Weighted clusters for a compass–Γ-type model on a bond-depleted face-centred cubic lattice, K = (−1, −1), Γ = −0.3

Spins 1/2 with Pauli matrices σ = (X, Y, Z) sit on an infinite face-centred cubic lattice with 1/4 of its bonds removed. Its 3D cell has four sites (A1 to A4), and A2(0,1,0) is A2 shifted by (0,1,0) cells. Each cell's 18 bonds form two symmetry classes:
class 1, K₁ = −1: x-bonds A1–A2, A1–A3, A1–A4, A2–A3, A2–A4, A3–A4 (making tetrahedra)
class 2, K₂ = −1: y-bonds A1–A2(0,1,0), A1–A3(−1,0,0), A1–A4(0,0,1), A2–A3(0,0,1), A2–A4(1,0,0), A3–A4(0,1,0); z-bonds A1–A2(−1,0,0), A1–A3(0,0,1), A1–A4(0,1,0), A2–A3(0,−1,0), A2–A4(0,0,1), A3–A4(1,0,0) (making a connected net)
H = Σ K σᵞᵢσᵞⱼ + Γ Σ (σᵅᵢσᵝⱼ + σᵝᵢσᵅⱼ) counts each bond once, with Γ = −0.3. Here γ is the bond's own axis, and α and β are the other two. Bound the ground-state energy per site, e.

Bounds are rounded outwards (lower ones down, upper ones up). Unless stated otherwise, gaps and percentages come from the printed numbers.

Let k₁, k₂ be the means of ⟨σᵞσᵞ⟩ over each class and g₁, g₂ those of ⟨σᵅσᵝ + σᵝσᵅ⟩ over each class. Then e = −1.5 k₁ − 3k₂ − 0.45 g₁ − 0.9 g₂. A symmetry that permutes the bonds' axes permutes X, Y and Z with them, by a rotation that includes time reversal if the permutation is odd. One bond is diagonal in Bell states, with levels 1, 1, −0.4, −1.6. Term by term, e ≥ −(9/2) × 1.6 = −7.2000.

Any state bounds e from above. These repeat a unit along the given cell vectors, perhaps with commuting or disjoint gates on top, so that interval arithmetic can evaluate them on the infinite lattice.
optimized unit | repeated by | e ≤
four unentangled spins | (1,0,0) (0,1,0) (0,0,1) | −2.4 + 10⁻⁶
four spins with 18 commuting gates exp(−iθSᶻSᶻ), one a bond, in local axes | (1,0,0) (0,1,0) (0,0,1) | −2.5851
one 16-site cluster | (1,1,1) (1,1,−1) (1,−1,1) | −2.5764
one 16-site cluster joined by four 4-site gates | (1,1,1) (1,1,−1) (1,−1,1) | −2.6331

For Anderson's cluster bound, spread one cell's total couplings, −6 for k₁, −12 for k₂, −1.8 for g₁ and −3.6 for g₂, over the matching terms in a cluster, to make an operator W. Averaged over its symmetry copies, ⟨W⟩ = 4e in the ground state, so e ≥ λ/4 for its lowest eigenvalue λ. The weights can be tuned, and other terms added with weights that cancel over equivalent places, since neither changes that average. These are five of 38 clusters tried with tuned weights, each the best trade-off of bound and simplicity in its size range, except IV, picked as a weaker contrast:
I, a tetrahedron with one of its 20 neighbours: A1, A3, A2(0,1,0), A4(0,1,0), A2
II, A1 with six of its nine neighbours: A1, A3, A4, A2(−1,0,0), A2(0,1,0), A3(−1,0,0), A4(0,1,0)
III, A1 with seven of its nine neighbours: A1, A2, A3, A4, A2(−1,0,0), A2(0,1,0), A3(−1,0,0), A4(0,1,0)
IV, a class-2 square with four of its 20 neighbours: A1, A2(−1,0,0), A3(−1,0,1), A4(0,0,1), A3, A2(0,0,1), A4(−1,0,0), A1(−1,0,1)
V, A1 with its nine neighbours: A1, A2, A3, A4, A2(−1,0,0), A2(0,1,0), A3(−1,0,0), A3(0,0,1), A4(0,1,0), A4(0,0,1)

The table has certified lower bounds on e, with the number of free weights in brackets. The gap is from a row's best bound to the best trial state's energy, relative to that energy's magnitude, 2.6331.
cluster | sites | bonds by class | equal weights | tuned weights | added pair terms | added four-site terms | gap | seconds
I | 5 | 4+4 | −3.3703 | −3.2916 (6) | −3.2022 (31) | −3.2015 (58) | 22% | 0.3
II | 7 | 5+8 | −3.1366 | −3.0453 (10) | −2.9260 (65) | not run | 11% | 2
III | 8 | 8+8 | −3.1879 | −3.0092 (14) | −2.8675 (99) | not run | 8.9% | 5
IV | 8 | 4+4 | −3.7485 | none free | −3.4652 (5) | not run | 32% | 0.2
V | 10 | 9+12 | −3.0718 | −2.8743 (6) | −2.7533 (38) | not run | 4.6% | 8
On V, tuned weights close 45% of the gap from −3.0718 and added pair terms 28%. The 7 sites of II beat the 8 of IV by 0.5392.

Number the sites of V from 1 to 10. Each row's terms share its weight evenly.
for | terms | equal weight | mean in a ground state of that W | tuned weight
k₁ | 1–2, 1–3, 1–4 | −2 | 0.341 | −3.7
k₁ | 2–3, 2–4, 3–4 | −2 | 0.553 | −0.5
k₁ | 5–7, 6–9, 8–10 | −2 | 0.386 | −1.8
k₂ | 1–5, 1–6, 1–7, 1–8, 1–9, 1–10 | −6 | 0.473 | −8.2
k₂ | 2–8, 2–10, 3–6, 3–9, 4–5, 4–7 | −6 | 0.447 | −3.8
g₁ | 1–2, 1–3, 1–4 | −0.6 | 0.405 | −1.7
g₁ | 2–3, 2–4, 3–4 | −0.6 | 0.463 | −0.2
g₁ | 5–7, 6–9, 8–10 | −0.6 | 1.000 | 0.1
g₂ | 1–5, 1–6, 1–7, 1–8, 1–9, 1–10 | −1.8 | 0.618 | −3.6
g₂ | 2–8, 2–10, 3–6, 3–9, 4–5, 4–7 | −1.8 | 1.097 | 0
Equal weights let g₂ be 0.618 on 1–5 but 1.097 on the equivalent 2–8. Tuning gives these two terms the weights −0.60 and 0, and both means become 0.797 in a mixture of the tuned W's lowest states. With these rounded weights, interval Cholesky factorization proves W ≥ −11.4983, so e ≥ −2.8746. The table's −2.8743 comes from a separate certificate, with the weights tuned to seven decimals.

That optimum still tells apart operators that the lattice makes equivalent. Added terms equalize the sets (a), (b) and (c) in turn, each the best of up to four tried, using ten of the 32 further free weights.
set | added terms | mean just before its turn | weight
(a) | X₁Y₂, X₁Y₃, X₁Y₄, X₁Z₂, X₁Z₃, X₁Z₄ | 0.198 | −2.7
(a) | Y₁X₂, Z₁X₂, Y₁X₃, Z₁X₃, Y₁X₄, Z₁X₄ | 0.208 | −2.95
(a) | X₂Y₃, X₂Z₄, X₃Y₄, Z₂X₃, Y₂X₄, Z₃X₄ | 0.252 | 1.31
(a) | X₂Y₄, X₂Z₃, Y₂X₃, X₃Z₄, Y₃X₄, Z₂X₄ | 0.252 | 1.29
(a) | X₅Y₇, X₆Z₉, Z₅X₇, X₈Y₁₀, Y₆X₉, Z₈X₁₀ | 0.280 | 2.45
(a) | X₅Z₇, X₆Y₉, Y₅X₇, X₈Z₁₀, Z₆X₉, Y₈X₁₀ | 0.283 | 0.6
(b) | Y₁Y₂, Y₁Y₃, Y₁Y₄, Z₁Z₂, Z₁Z₃, Z₁Z₄ | 0.185 | −2.78
(b) | Y₂Y₃, Y₂Y₄, Y₃Y₄, Z₂Z₃, Z₂Z₄, Z₃Z₄ | 0.280 | 2.44
(b) | Y₅Y₇, Y₆Y₉, Y₈Y₁₀, Z₅Z₇, Z₆Z₉, Z₈Z₁₀ | 0.230 | 0.34
(c) | X₁Y₆, X₁Y₇, X₁Y₁₀, X₁Z₅, X₁Z₈, X₁Z₉ | 0.214 | 0.07
(c) | Z₁X₅, Y₁X₆, Y₁X₇, Z₁X₈, Z₁X₉, Y₁X₁₀ | 0.202 | −0.91
(c) | X₂Y₈, X₂Z₁₀, X₃Y₉, X₃Z₆, X₄Y₅, X₄Z₇ | 0.276 | 1.04
(c) | Y₄X₅, Z₃X₆, Z₄X₇, Y₂X₈, Y₃X₉, Z₂X₁₀ | 0.250 | −0.2
The ten earlier weights are now −5.64, 0.7, −1.06, −8.98, −3.02, −2.5, 0.24, 0.46, −4.14, 0.54. With this rounding, W ≥ −11.1279, so e ≥ −2.7820, a gain of 0.0926. With unrounded weights, the three steps bring 55%, 36% and 9% of the gain. The table's −2.7533 comes from a separate certificate, with all 38 free weights tuned to seven decimals.

The best lower bound is the table's entry for V with added pair terms, whose certificate isn't printed. So −2.7533 ≤ e ≤ −2.6331, which is 0.2331 to 0.3533 below the unentangled state's −2.4. Diagonalizing 16 sites with periods (1,1,1) (1,1,−1) (1,−1,1) gives an uncertified −2.7203.
uncertified mean | optimum of cluster V | best trial state | difference × coefficient in e
k₁ | 0.3972 | 0.3952 | 0.0030
k₂ | 0.4036 | 0.3562 | 0.1422
g₁ | 0.7068 | 0.7870 | −0.0361
g₂ | 0.6984 | 0.6860 | 0.0112
The last column adds up to 0.1203, which differs from cluster V's gap of 0.1202 owing to rounding.

Retuning cluster III, without added terms, at other values of Γ gives these bounds, beside its uncertified means:
Γ | e ≥ | k₁ | k₂ | g₁ | g₂
−0.9 | −5.2698 | 0.34 | 0.44 | 0.73 | 0.91
−0.7 | −4.5071 | 0.35 | 0.44 | 0.72 | 0.91
−0.5 | −3.7509 | 0.36 | 0.44 | 0.71 | 0.90
−0.1 | −2.3325 | 0.43 | 0.47 | 0.48 | 0.67
0.1 | −2.2811 | 0.45 | 0.48 | −0.27 | −0.41
0.5 | −3.1598 | 0.40 | 0.44 | −0.37 | −0.64
Used as a trial state at another Γ, the original ground state has energy e + (1.5 g₁ + 3g₂)(Γ + 0.3), which can't be below that row's bound. Since e ≤ −2.6331, Γ = −0.1 gives 1.5 g₁ + 3g₂ ≥ (−2.3325 + 2.6331)/0.2 ≥ 1.503 and Γ = −0.9 gives 1.5 g₁ + 3g₂ ≤ (−5.2698 + 2.6331)/(−0.6) ≤ 4.395.